Three different atoms in a one-dimensional trap

Atoms A, B and C of masses 1, 3 and 4 move on a continuous line, each in a harmonic trap with ħ = ω = 1. Pairs repel by gδ(x − x′), with g(AB) = 3, g(AC) = 0.5 and g(BC) = 10. E is the lowest level of odd parity of the internal motion, without the centre of mass's ½.

Bounds are rounded outwards (lower ones down, upper ones up). Gaps come from the printed numbers.

In mass-scaled coordinates this is a plane oscillator, where a pair of reduced mass μ makes a δ line of strength γ = g√μ: 3√(3/4) = 2.5981 for AB, 0.5√(4/5) = 0.44721 for AC and 10√(12/7) = 13.093 for BC. Each ordering fills a wedge of angle φ, with cos²φ = (3/4) × (4/5)/1² = 3/5 (39.232°) for BAC, cos²φ = (3/4) × (12/7)/3² = 1/7 (67.792°) for ABC and cos²φ = (4/5) × (12/7)/4² = 3/35 (72.976°) for ACB. Free levels are 2, 2, 4, 4, 4, 4, 6, 6, …, and hard cores on all three pairs give 1 + 180°/72.976° in ACB, so 2 ≤ E ≤ 3.467.

In the free states with (1, 0) and (0, 1) quanta along and across AB, √π V = 2.5981 × [[1, 0], [0, 0]] + 0.44721 × [[3/5, 0.4899], [0.4899, 2/5]] + 13.093 × [[1/7, −0.3499], [−0.3499, 6/7]] ≈ [[4.737, −4.362], [−4.362, 11.401]], with eigenvalues 2.580 and 13.558, so first order estimates 2 + 2.580/√π = 3.456.

Weinstein weakens each line by letting it act on only n Hermite modes. With G their free resolvent, each negative eigenvalue of 1/γ + G(ε) is a level lifted above ε. Take ε = 2.67 and the mode x exp(−x²/2), which leaves 1.17 for the motion across. On one line G = Γ(−0.335)/2Γ(0.165) = −0.36005. Between lines whose directions differ by θ, √π G = Σⱼ C(2j, j) 4⁻ʲ cos²ʲ⁻¹θ (cos²θ − 2j sin²θ)/(2j + 2 − ε):
AB and AC, θ = 39.232°: √(3/5) × [−1/0.67 − (1/10)/1.33 − (9/40)/3.33 − (81/400)/5.33 − (2457/16000)/7.33 + …], so the whole series gives G = −0.75207
AB and BC, θ = 67.792°: √(1/7) × [−1/0.67 − (11/14)/1.33 − (69/392)/3.33 − (25/784)/5.33 − 0.00535/7.33 + …], so G = −0.45698
AC and BC, θ = 180° − 72.976°: −√(3/35) × [−1/0.67 − (61/70)/1.33 − (45/392)/3.33 − (243/19600)/5.33 − 0.00124/7.33 + …], so G = 0.36087.
On AB, AC and BC, 1/γ + G = [[0.38490 − 0.36005, −0.75207, −0.45698], [−0.75207, 2.23607 − 0.36005, 0.36087], [−0.45698, 0.36087, 0.07638 − 0.36005]], with eigenvalues −0.623, −0.00019 and 2.24. Of two free levels under 2.67, none can stay, so E ≥ 2.67. At 2.72, [[0.093, −0.709, −0.440], [−0.709, 1.945, 0.348], [−0.440, 0.348, −0.215]] lifts one of two, too few.

Rayleigh–Ritz with polynomials in each wedge's polar coordinates gives upper bounds. Gaps are relative to the shift from 2, about 0.678.
n | trial functions | lower | upper | gap | time
1 | 6 | 2.67 | 2.82 | 22% | 70 ms
2 | 18 | 2.6772 | 2.6805 | 0.49% | 80 ms
4 | 60 | 2.67823 | 2.67849 | 0.038% | 0.095 s
8 | 126 | 2.678413 | 2.678462 | 0.0072% | 0.15 s
16 | 270 | 2.6784495 | 2.6784594 | 0.0015% | 0.28 s
32 | 432 | 2.6784571 | 2.6784593 | 0.00032% | 0.68 s
So 2.6784571 ≤ E ≤ 2.6784593. Eight modes give 2.187 without AB (whose trial ⟨V⟩ is 0.108), 2.438 without AC (whose trial ⟨V⟩ is 0.198) and 2.068 without BC (whose trial ⟨V⟩ is 0.017).

The same methods enclose the other low levels of this symmetry.
level | free | bounds (lower at n = 8) | all cores hard
second | 2 | [3.295252, 3.295313] | 1 + 180°/67.792° ≈ 3.655 in ABC
third | 4 | [4.190551, 4.190560] | 3 + 180°/72.976° ≈ 5.467 in ACB
fourth | 4 | [4.63346, 4.63361] | 1 + 180°/39.232° ≈ 5.588 in BAC
fifth | 4 | [5.23674, 5.23698] | 3 + 180°/67.792° ≈ 5.655 in ABC
sixth | 4 | [5.457912, 5.457919] | 1 + 360°/72.976° ≈ 5.933 in ACB

Scaling all couplings:
g(AB), g(AC), g(BC) | lower at n = 16 | upper
0.3, 0.05, 1 | 2.1313375 | 2.1313378
1.5, 0.25, 5 | 2.4635834 | 2.4635874
6, 1, 20 | 2.904299 | 2.904316
30, 5, 100 | 3.305484 | 3.305499